A sum of squares for a multi-spin Ising model in a transverse field on a square with a triangular roof

Each site has a spin ½ with Pauli matrices X, Y, Z, and a string is a product of these. Enclose the lowest eigenvalue E₀ of
  (a) H = −Z₁Z₂Z₃Z₄ − 3Z₁Z₂Z₅ − 2X₁ − 2X₂ − 2X₃ − 2X₄ − 3X₅
  (b) H = 2Z₁Z₂Z₃Z₄ − Z₁Z₂Z₅ − X₁ − X₂ − X₃ − X₄ − 2X₅
  (c) H = −2Z₁Z₂Z₃Z₄ − 2Z₁Z₂Z₅ − X₁ − X₂ − X₃ − X₄ − X₅

Bounds are rounded outwards (lower ones down, upper ones up). Unless stated otherwise, percentages come from the rounded numbers as printed.

(a) Giving each term its own lowest eigenvalue, E₀ ≥ −15. The aim is to write the energy as a constant plus squares A†A, whose means cannot be negative. H is unchanged by the site permutation (1 2)(3 4). Average the ground state over the group that this generates, and write ≃ between operators that then have equal means. Then H ≃ −Z₁Z₂Z₃Z₄ − 3Z₁Z₂Z₅ − 4X₁ − 4X₃ − 3X₅. In A†A, two strings with real coefficients leave a cross term only if they commute, and a relative factor i reverses that. Take
  A₁ = 8 − 3Z₁Z₂Z₅ − 4X₂ − 3X₅
    A₁² = 98 − 48Z₁Z₂Z₅ − 64X₂ − 48X₅ + 24X₂X₅ ≃ 98 − 48Z₁Z₂Z₅ − 64X₁ − 48X₅ + 24X₁X₅
  A₂ = 4 − Z₁Z₂Z₃Z₄ − 4X₄
    A₂² = 33 − 8Z₁Z₂Z₃Z₄ − 32X₄ ≃ 33 − 8Z₁Z₂Z₃Z₄ − 32X₃
Let W = A₁² + 2A₂², and compare it with the energy term by term:
operator | coefficient in W | in 16H
Z₁Z₂Z₃Z₄ | 2·(−8) = −16 | −16
Z₁Z₂Z₅ | −48 | −48
X₁ | −64 | −64
X₃ | 2·(−32) = −64 | −64
X₅ | −48 | −48
X₁X₅ | 24 | 0
1 | 98 + 2·33 = 164 | 0
So 16H ≃ W − 164 − 24X₁X₅. As ⟨W⟩ ≥ 0 and no string's mean exceeds 1 in size, E₀ ≥ (−164 − 24)/16 = −47/4 = −11.75.

For an upper bound, take these blocks side by side (unnormalized, with Z = 1 on ↑):
  3|↑↑↑⟩ + 2|↑↑↓⟩ + 2|↑↓↑⟩ + 3|↑↓↓⟩ + 2|↓↑↑⟩ + 3|↓↑↓⟩ + 3|↓↓↑⟩ + 2|↓↓↓⟩ on sites 1, 2 and 5, with ⟨X₁⟩ = ⟨X₂⟩ = ⟨X₅⟩ = 12/13, ⟨Z₁Z₂⟩ = 0, ⟨Z₁Z₂Z₅⟩ = 5/13
  |↑↑⟩ + |↑↓⟩ + |↓↑⟩ + |↓↓⟩ on sites 3 and 4, with ⟨X₃⟩ = ⟨X₄⟩ = 1, ⟨Z₃Z₄⟩ = 0
A term's mean is the product of its parts' means in the blocks. This gives ⟨H⟩ = −3·(5/13) − 2·(12/13) − 2·(12/13) − 2 − 2 − 3·(12/13) = −151/13 ≤ −11.6153.

Hence −11.75 ≤ E₀ ≤ −11.6153, a gap of 1.2% of the trial energy's depth below the spectrum's mean (at 0). Numerically (uncertified) E₀ ≈ −11.6834, so the upper bound has 51% of the slack. Of the unrounded lower bound's slack in the ground state, in shares rounded to add up, the squares in turn hold 36%, 43%, and the leftover terms 21%.

(b) Term by term, E₀ ≥ −9. Average as before. Then H ≃ 2Z₁Z₂Z₃Z₄ − Z₁Z₂Z₅ − 2X₁ − 2X₃ − 2X₅. Take
  A₁ = 8 − 9X₅ − 2iZ₁Z₂Y₅
    A₁†A₁ = 149 − 144X₅ − 36Z₁Z₂Z₅
  A₂ = 4 + 9Z₁Z₂Z₃Z₄ − iZ₁Y₂Z₅ − 8iZ₁Y₂Z₃Z₄ − 2Z₃Z₄Z₅
    A₂†A₂ = 166 + 72Z₁Z₂Z₃Z₄ − 18X₂Z₃Z₄Z₅ − 144X₂ − 36Z₁Z₂Z₅ ≃ 166 + 72Z₁Z₂Z₃Z₄ − 18X₁Z₃Z₄Z₅ − 144X₁ − 36Z₁Z₂Z₅
  A₃ = 4 + 9Z₁Z₂Z₃Z₄ + iZ₁Y₂Z₅ − 8iZ₁Z₂Z₃Y₄
    A₃†A₃ = 162 + 72Z₁Z₂Z₃Z₄ + 18X₂Z₃Z₄Z₅ − 144X₄ ≃ 162 + 72Z₁Z₂Z₃Z₄ + 18X₁Z₃Z₄Z₅ − 144X₃
Let W = A₁†A₁ + A₂†A₂ + A₃†A₃:
operator | in W | in 72H
Z₁Z₂Z₃Z₄ | 72 + 72 = 144 | 144
Z₁Z₂Z₅ | −36 − 36 = −72 | −72
X₁ | −144 | −144
X₃ | −144 | −144
X₅ | −144 | −144
X₁Z₃Z₄Z₅ | −18 + 18 = 0 | 0
1 | 149 + 166 + 162 = 477 | 0
So 72H ≃ W − 477. As ⟨W⟩ ≥ 0, E₀ ≥ −53/8 = −6.625.

For an upper bound, start from the state with X₁ = X₂ = X₃ = X₄ = X₅ = 1. With c = cos θ and s = sin θ, U = exp(iθG/2) has U†PU = cP + i·sPG if P anticommutes with G. Apply U in turn for
  G = Z₁Z₂Y₃Z₄, c₁ = 15/17, s₁ = −8/17
  G = Z₁Z₂Y₅, c₂ = 24/25, s₂ = 7/25
Only products of the fixed strings have nonzero means in the starting state, so ⟨Z₁Z₂Z₃Z₄⟩ = s₁ = −8/17, ⟨Z₁Z₂Z₅⟩ = s₂ = 7/25, ⟨X₁⟩ = ⟨X₂⟩ = c₁c₂ = 72/85, ⟨X₃⟩ = ⟨X₄⟩ = c₁ = 15/17, ⟨X₅⟩ = c₂ = 24/25. This gives ⟨H⟩ = 2·(−8/17) − 7/25 − 72/85 − 72/85 − 15/17 − 15/17 − 2·(24/25) = −33/5 = −6.6.

Hence −6.625 ≤ E₀ ≤ −6.6, a gap of 0.38% of the trial energy's depth below the spectrum's mean (at 0). Numerically E₀ ≈ −6.6078, so the lower bound has 69% of the slack. The squares hold 64%, 10%, 26%.

(c) Term by term, E₀ ≥ −9. Average as before. Then H ≃ −2Z₁Z₂Z₃Z₄ − 2Z₁Z₂Z₅ − 2X₁ − 2X₃ − X₅. Take
  A₁ = 5 − 2Z₁Z₂Z₃Z₄ − 3Z₁Z₂Z₅ − 4X₁ + Z₃Z₄Z₅
    A₁² = 55 − 26Z₁Z₂Z₃Z₄ − 34Z₁Z₂Z₅ − 40X₁ + 22Z₃Z₄Z₅ − 8X₁Z₃Z₄Z₅
  A₂ = 5 − 6X₅ − 4iZ₁Z₂Y₅
    A₂†A₂ = 77 − 60X₅ − 48Z₁Z₂Z₅
  A₃ = 6Z₁Z₂Z₃Z₄ − 3Z₁Z₂Z₅ − 2X₃ + iZ₁Y₂Z₅ − 6iZ₁Z₂Y₃Z₄ + Z₃Z₄Z₅
    A₃†A₃ = 87 − 36Z₃Z₄Z₅ + 12X₂Z₃Z₄Z₅ − 72X₃ + 12Z₁Z₂Z₅ − 6X₂ − 30Z₁Z₂Z₃Z₄ ≃ 87 − 36Z₃Z₄Z₅ + 12X₁Z₃Z₄Z₅ − 72X₃ + 12Z₁Z₂Z₅ − 6X₁ − 30Z₁Z₂Z₃Z₄
Let W = 8A₁² + 3A₂†A₂ + 5A₃†A₃:
operator | in W | in 180H
Z₁Z₂Z₃Z₄ | 8·(−26) + 5·(−30) = −358 | −360
Z₁Z₂Z₅ | 8·(−34) + 3·(−48) + 5·12 = −356 | −360
X₁ | 8·(−40) + 5·(−6) = −350 | −360
X₃ | 5·(−72) = −360 | −360
X₅ | 3·(−60) = −180 | −180
Z₃Z₄Z₅ | 8·22 + 5·(−36) = −4 | 0
X₁Z₃Z₄Z₅ | 8·(−8) + 5·12 = −4 | 0
1 | 8·55 + 3·77 + 5·87 = 1106 | 0
So 180H ≃ W − 1106 − 2Z₁Z₂Z₃Z₄ − 4Z₁Z₂Z₅ − 10X₁ + 4Z₃Z₄Z₅ + 4X₁Z₃Z₄Z₅. Thus E₀ ≥ (−1106 − 2 − 4 − 10 − 4 − 4)/180 = −113/18 ≥ −6.2778.

For an upper bound, start from the state with X₁ = X₂ = X₃ = X₄ = X₅ = 1. Apply U in turn for
  G = Z₁Z₂Y₅, c₁ = 4/5, s₁ = 3/5
  G = Z₁Z₂Z₃Y₄, c₂ = 15/17, s₂ = 8/17
Then ⟨Z₁Z₂Z₃Z₄⟩ = s₂ = 8/17, ⟨Z₁Z₂Z₅⟩ = s₁ = 3/5, ⟨X₁⟩ = ⟨X₂⟩ = c₁c₂ = 12/17, ⟨X₃⟩ = ⟨X₄⟩ = c₂ = 15/17, ⟨X₅⟩ = c₁ = 4/5. This gives ⟨H⟩ = −2·(8/17) − 2·(3/5) − 12/17 − 12/17 − 15/17 − 15/17 − 4/5 = −104/17 ≤ −6.1176.

Hence −6.2778 ≤ E₀ ≤ −6.1176, a gap of 2.6% of the trial energy's depth below the spectrum's mean (at 0). Numerically E₀ ≈ −6.1567, so the lower bound has 76% of the slack. The squares hold 6%, 12%, 11%, and the leftover terms 71%.